Anisotropic two-mode Rabi model with a Kerr term: fifth level of a sector

A doublet (σz = ±1, σ₊ = σ₋† = |↑⟩⟨↓|) couples to untruncated oscillators a and b. In units of a's quantum,
H = a†a + b†b + 0.25σz + 0.5a†²a² + 0.4(abσ₊ + a†b†σ₋) + 0.25(a†b†σ₊ + abσ₋).
Enclose the fifth-lowest eigenvalue E among the states that H connects to |0,0,↓⟩ (no quanta in a, none in b).

Bounds are rounded outwards (lower ones down, upper ones up). Gaps and percentage errors come from the printed numbers.

abσ₊ annihilates |0,0,↓⟩, and a†b†σ₊ and a†b†σ₋ alternately generate |0,0,↓⟩, |1,1,↑⟩, |2,2,↓⟩, |3,3,↑⟩, |4,4,↓⟩, …. In this chain d(n) = ⟨n|H|n⟩ and β(n) = ⟨n−1|H|n⟩², counting sites from 0.
|2j,2j,↓⟩: d(2j) = 2j + 2j − 0.25 + 0.5(2j)(2j−1) = 2j² + 3j − 0.25, β(2j) = 0.16(2j)².
|2j+1,2j+1,↑⟩: d(2j+1) = (2j+1) + (2j+1) + 0.25 + 0.5(2j+1)(2j) = 2j² + 5j + 2.25, β(2j+1) = 0.0625(2j+1)².
Thus d = −0.25, 2.25, 4.75, 9.25, 13.75, 20.25, 26.75, 35.25, … and β = 0, 0.0625, 0.64, 0.5625, 2.56, 1.5625, 5.76, 3.0625, ….

For any weight q > 0, a link can lower the energy by at most qψ(n)² + (β/q)ψ(n−1)², by a completed square. So H ≥ diag R, with R(n) = d(n) − q(n) − β(n+1)/q(n+1) and q(0) = 0. For the tail, q(2j) = 2(2j) and q(2j+1) = 2j+1 give
R(2j) = 2j² + 3j − 0.25 − 2(2j) − 0.0625(2j+1) = 2j² − 1.125j − 0.3125,
R(2j+1) = 2j² + 5j + 2.25 − (2j+1) − 0.08(2j+2) = 2j² + 2.84j + 1.09.
Beyond site 7, R(n) ≥ R(8) = 27.1875 ≥ x = 14.022, so there the pivots of H − x, eliminated inwards by p(n) = d(n) − x − β(n+1)/p(n+1), are at least q(n). From q(8) = 16, rounding down:
p(7): 21.228 − 10.24/16 → 20.588
p(6): 12.728 − 3.0625/20.588 → 12.579
p(5): 6.228 − 5.76/12.579 → 5.77
p(4): −0.272 − 1.5625/5.77 → −0.543
p(3): −4.772 + 2.56/0.543 → −0.058
p(2): −9.272 + 0.5625/0.058 → 0.426
p(1): −11.772 − 0.64/0.426 → −13.275
p(0): −14.272 + 0.0625/13.275 → −14.268
With four negative pivots, Sylvester's law of inertia allows at most four levels below x, so E ≥ 14.022.

Cutting the chain after site 7 can only raise each level (Ritz). At x = 14.024, rounding up:
p(7): 21.226 → 21.226
p(6): 12.726 − 3.0625/21.226 → 12.582
p(5): 6.226 − 5.76/12.582 → 5.769
p(4): −0.274 − 1.5625/5.769 → −0.544
p(3): −4.774 + 2.56/0.544 → −0.068
p(2): −9.274 + 0.5625/0.068 → −1.001
p(1): −11.774 + 0.64/1.001 → −11.134
p(0): −14.274 + 0.0625/11.134 → −14.268
Five are negative, so E < 14.024.

Likewise, with more digits and enough sites to converge, for levels 1 to 6:
level | uncoupled | lower | upper
1 | −0.25 | −0.2761 | −0.2760
2 | 2.25 | 2.0344 | 2.0345
3 | 4.75 | 4.8592 | 4.8593
4 | 9.25 | 8.8522 | 8.8523
5 | 13.75 | 14.0225 | 14.0226
6 | 20.25 | 19.6852 | 19.6853
Levels 1 and 2 stay at least 2.31 apart.

Levels 4 to 6 have the mean spacing D ≈ 5.42. Each row is a separate certificate, whose pivots keep more digits than the worked ones.
last site kept | lower (pivots) | upper (chain cut there) | gap/D | time
4 | 13.98 | 14.27 | 0.054 | 4 ms
5 | 14.021 | 14.040 | 0.0035 | 3 ms
6 | 14.02209 | 14.02275 | 1.2e-4 | 4 ms
7 | 14.0225318 | 14.0225385 | 1.2e-6 | 3 ms
8 | 14.022534865 | 14.022534934 | 1.3e-8 | 20 ms

The uncertified eigenvector's largest weights are 85.9% on |4,4,↓⟩, 9.9% on |3,3,↑⟩ and 4.0% on |5,5,↑⟩, with ⟨a†a⟩ ≈ 3.94, ⟨b†b⟩ ≈ 3.94 and ⟨σz⟩ ≈ −0.721. Second-order perturbation theory about site 4 gives 13.75 + 2.56/4.5 − 1.5625/6.5 ≈ 14.079, which is too high by 1.0% of D.